Density-matrix bounds for the vinylidene radical anion (H₂CC⁻) as the C1–C2 bond stretches, (5e, 5o)

The model geometry is planar C2v, with these bond lengths in Å: C1–C2 1.34; C1–H1, C1–H2 1.12. Angle: H1–C1–H2 111°. From there C1–C2 is set to r = 1.1, 1.34, 1.6, 1.9, 2.3, 2.7 and 3.4 Å, the pieces moving rigidly. At each point H is the Coulomb Hamiltonian of 5 electrons in the 5 natural orbitals of a ²B₂ CASSCF/cc-pVDZ solution, with 5 inner orbitals (4 a₁, 1 b₂) kept full. This finite model is defined by its integrals in double precision, and its lower bounds say nothing about the continuum.

Orbitals at 1.34 Å (C2v labels; main atomic weights):
1 (a₁): σ(C1–C2); C2 2p 44%, C1 2p 33%
2 (b₁): π(C1–C2); C1 2p 62%, C2 2p 37%
3 (b₂): C2 2p
4 (b₁): π*(C1–C2); C2 2p 61%, C1 2p 37%
5 (a₁): σ*(C1–C2); C2 2p 32%, C1 2s 26%, C1 2p 20%

E(r) is H's lowest doublet eigenvalue, in millihartree (mEh) from −76.746 hartree. The correlation energy will mean its depth below Φ, the high-spin determinant of these orbitals with most weight in that state. How do the lower bounds hold up along this path, and what do they prove about its shape?

Energy bounds are rounded outwards (lower ones down, upper ones up). The gaps and percentages that follow come from the printed numbers.

⟨H⟩ is linear in the one- and two-electron density matrices (the moments), so its minimum under conditions that every state obeys is a lower bound, here certified in interval arithmetic. The minimizing moments are called the optimum. With annihilators a, occupations n = a†a and their total N, ⟨B†B⟩ ≥ 0 for any linear combination B of monomials aa (D), a†a† (Q) or a†a (G). For aaa (T1) or a†aa (T2), the three-electron terms cancel in ⟨B†B + BB†⟩ ≥ 0. With S_z = S = 1/2, the sum rules are ⟨X(N↑ − 3)⟩ = ⟨X(N↓ − 2)⟩ = ⟨XS₊⟩ = 0 for X = 1 or a†a.

Full CI gives the trial state Ψ (²B₂), which is numerically exact, so the gaps below are the lower bounds' own slack.
r | natural occupations | weight of Φ | correlation energy | E ≤
1.1 Å | 1.99 1.97 1.00 0.03 0.01 | 0.98 | 34.0 | 65.204
1.34 Å | 1.98 1.94 1.00 0.06 0.02 | 0.96 | 49.5 | −49.399
1.6 Å | 1.96 1.88 1.00 0.12 0.04 | 0.92 | 71.6 | −23.857
1.9 Å | 1.93 1.73 1.00 0.27 0.07 | 0.81 | 107 | 35.882
2.3 Å | 1.86 1.42 1.00 0.58 0.14 | 0.58 | 164 | 91.136
2.7 Å | 1.76 1.21 1.00 0.79 0.24 | 0.42 | 216 | 121.437
3.4 Å | 1.42 1.06 1.00 0.94 0.58 | 0.24 | 321 | 146.68
At 2.3 Å, 2.7 Å and 3.4 Å, Φ is a poor reference. It may lie well above the Hartree–Fock determinant, which would make the relative gaps there look smaller.

Lower bounds, with each gap as a share of the correlation energy:
r | DQ | DQG | DQG+T1 | DQG+T1+T2
1.1 Å | 9.3 (164%) | 64.503 (2.1%) | 65.081 (0.36%) | 65.201 (0.0088%)
1.34 Å | −141.1 (185%) | −50.800 (2.8%) | −49.759 (0.73%) | −49.425 (0.053%)
1.6 Å | −172.1 (207%) | −26.76 (4.1%) | −24.833 (1.4%) | −24.039 (0.25%)
1.9 Å | −194 (215%) | 29.98 (5.5%) | 33.56 (2.2%) | 35.259 (0.58%)
2.3 Å | −243 (204%) | 82.60 (5.2%) | 87.75 (2.1%) | 90.242 (0.55%)
2.7 Å | −320 (204%) | 111.78 (4.5%) | 117.21 (2.0%) | 120.518 (0.43%)
3.4 Å | −409 (173%) | 136.28 (3.2%) | 139.88 (2.1%) | 144.63 (0.64%)
mean seconds | 0.04 | 0.07 | 0.1 | 0.4

Next is the DQG optimum, uncertified. An eigenvalue is the least value of a condition's mean square over B with coefficients of norm 1 (– if above −10⁻⁵).
r | DQG gap | largest difference from Ψ's occupations | T1 eigenvalue | T2 eigenvalue | gap closed by T1
1.1 Å | 0.701 | 0.0015 | −0.00074 | −0.0012 | 82%
1.34 Å | 1.401 | 0.0045 | −0.0021 | −0.0031 | 74%
1.6 Å | 2.903 | 0.012 | −0.0048 | −0.0074 | 66%
1.9 Å | 5.902 | 0.016 | −0.010 | −0.016 | 61%
2.3 Å | 8.536 | 0.046 | −0.024 | −0.034 | 60%
2.7 Å | 9.657 | 0.048 | −0.034 | −0.048 | 56%
3.4 Å | 10.40 | 0.089 | −0.057 | −0.084 | 35%

At 1.34 Å, Ψ has the leading weights |22100⟩ 0.959, |20120⟩ 0.023, |11111⟩ 0.0089 (digits are occupations of that point's natural orbitals, in order). The DQG optimum violates T2, for example on orbitals 1 [σ(C1–C2)], 3 [C2 2p] and 5 [σ*(C1–C2)]. Take B₁ = a†₃↑a₁↓a₁↑ and B₂ = a†₃↓a₅↓a₁↓ (braces are anticommutators).
rounded mean of | Ψ | DQG
{B₁†, B₁} = n₁↑n₁↓(1−n₃↑) + (1−n₁↑)(1−n₁↓)n₃↑ = n₃↑ + n₁↑n₁↓ − n₁↑n₃↑ − n₁↓n₃↑ | 0.0066 | 0.0068
{B₂†, B₂} = n₁↓(1−n₃↓)n₅↓ + (1−n₁↓)n₃↓(1−n₅↓) | 0.0012 | 0.0004
{B₁†, B₂} = −[n₁↓ + (1−n₁↓)]a†₁↑a†₃↓a₅↓a₃↑ = −a†₁↑a†₃↓a₅↓a₃↑ | −0.0025 | −0.0032
In the last column the cross term's size exceeds the Cauchy–Schwarz limit √(0.0068×0.0004) = 0.0016. For B = B₁ + 2B₂, ⟨B†B + BB†⟩ = 0.0068 + 4×0.0004 − 4×0.0032 = −0.0044, against 0.0014 in Ψ. Alone, this 2×2 block gives E ≥ −50.678, closing 8.7% of the gap.

That optimum also violates T1, for example on orbitals 1 [σ(C1–C2)], 3 [C2 2p] and 5 [σ*(C1–C2)]. Take B₁ = a₃↓a₁↓a₁↑ and B₂ = a₅↓a₃↑a₁↓.
rounded mean of | Ψ | DQG
{B₁†, B₁} = n₁↑n₁↓n₃↓ + (1−n₁↑)(1−n₁↓)(1−n₃↓) = 1 − n₁↑ − n₁↓ − n₃↓ + n₁↑n₁↓ + n₁↑n₃↓ + n₁↓n₃↓ | 0.0066 | 0.0065
{B₂†, B₂} = n₁↓n₃↑n₅↓ + (1−n₁↓)(1−n₃↑)(1−n₅↓) | 0.0012 | 0.0004
{B₁†, B₂} = −[n₁↓ + (1−n₁↓)]a†₁↑a†₃↓a₅↓a₃↑ = −a†₁↑a†₃↓a₅↓a₃↑ | −0.0025 | −0.0032
In the last column the cross term's size exceeds the Cauchy–Schwarz limit √(0.0065×0.0004) = 0.0016. For B = B₁ + 2B₂, ⟨B†B + BB†⟩ = 0.0065 + 4×0.0004 − 4×0.0032 = −0.0047, against 0.0014 in Ψ. Alone, this 2×2 block gives E ≥ −50.684, closing 8.3% of the gap.

At 3.4 Å, where the DQG gap is largest in mEh, Ψ has the leading weights |22100⟩ 0.244, |20120⟩ 0.199, |21110⟩ 0.145. The DQG optimum violates T2, for example on orbitals 1 [σ(C1–C2)], 2 [π(C1–C2)], 4 [π*(C1–C2)] and 5 [σ*(C1–C2)]. Take B₁ = a†₂↑a₅↓a₅↑, B₂ = a†₂↑a₁↓a₁↑ and B₃ = a†₄↑a₅↓a₁↑.
rounded mean of | Ψ | DQG
{B₁†, B₁} = (1−n₂↑)n₅↑n₅↓ + n₂↑(1−n₅↑)(1−n₅↓) = n₂↑ − n₂↑n₅↑ − n₂↑n₅↓ + n₅↑n₅↓ | 0.431 | 0.472
{B₂†, B₂} = n₁↑n₁↓(1−n₂↑) + (1−n₁↑)(1−n₁↓)n₂↑ | 0.328 | 0.372
{B₃†, B₃} = n₁↑(1−n₄↑)n₅↓ + (1−n₁↑)n₄↑(1−n₅↓) | 0.038 | 0.015
{B₁†, B₂} = [(1−n₂↑) + n₂↑]a†₅↑a†₅↓a₁↓a₁↑ = a†₅↑a†₅↓a₁↓a₁↑ | −0.316 | −0.341
{B₁†, B₃} = [n₅↓ + (1−n₅↓)]a†₄↑a†₅↑a₂↑a₁↑ = a†₄↑a†₅↑a₂↑a₁↑ | 0.094 | −0.028
{B₂†, B₃} = [n₁↑ + (1−n₁↑)]a†₁↓a†₄↑a₅↓a₂↑ = a†₁↓a†₄↑a₅↓a₂↑ | −0.093 | −0.081
For B = B₁ + B₂ + 2B₃, the last column gives ⟨B†B + BB†⟩ = 0.472 + 0.372 + 4×0.015 − 2×0.341 − 4×0.028 − 4×0.081 = −0.214, against 0.283 in Ψ. Alone, this 3×3 block gives E ≥ 136.40, closing 1.2% of the gap.

That optimum also violates T1, for example on orbitals 2 [π(C1–C2)], 3 [C2 2p] and 4 [π*(C1–C2)]. Take B₁ = a₃↓a₃↑a₂↑ and B₂ = a₄↑a₃↓a₃↑.
rounded mean of | Ψ | DQG
{B₁†, B₁} = n₂↑n₃↑n₃↓ + (1−n₂↑)(1−n₃↑)(1−n₃↓) = 1 − n₂↑ − n₃↑ − n₃↓ + n₂↑n₃↑ + n₂↑n₃↓ + n₃↑n₃↓ | 0.000 | 0.003
{B₂†, B₂} = n₃↑n₃↓n₄↑ + (1−n₃↑)(1−n₃↓)(1−n₄↑) | 0.000 | −0.001
{B₁†, B₂} = [n₃↑n₃↓ − (1−n₃↑)(1−n₃↓)]a†₂↑a₄↑ = −(1 − n₃↑ − n₃↓)a†₂↑a₄↑ | 0.000 | 0.024
The last column's −0.001 for B₂ is already impossible, and the cross term makes it worse. For B = B₁ − B₂, ⟨B†B + BB†⟩ = 0.003 − 0.001 − 2×0.024 = −0.046, against 0.000 in Ψ. Alone, this 2×2 block gives E ≥ 136.32, closing 0.4% of the gap.

One point's lower bound and another's upper bound enclose E(3.4 Å) − E(1.34 Å), which the trial energies put at 196.079.
conditions | at least | at most | width over that
DQG | 136.28 − (−49.399) = 185.679 | 146.68 − (−50.800) = 197.48 | 6.0%
DQG+T1 | 139.88 − (−49.399) = 189.279 | 146.68 − (−49.759) = 196.439 | 3.7%
DQG+T1+T2 | 144.63 − (−49.399) = 194.029 | 146.68 − (−49.425) = 196.105 | 1.1%
DQG proves that 1.34 Å is the lowest of these points in this orbital space, whereas DQ cannot rule out 1.6 Å, 1.9 Å, 2.3 Å, 2.7 Å or 3.4 Å.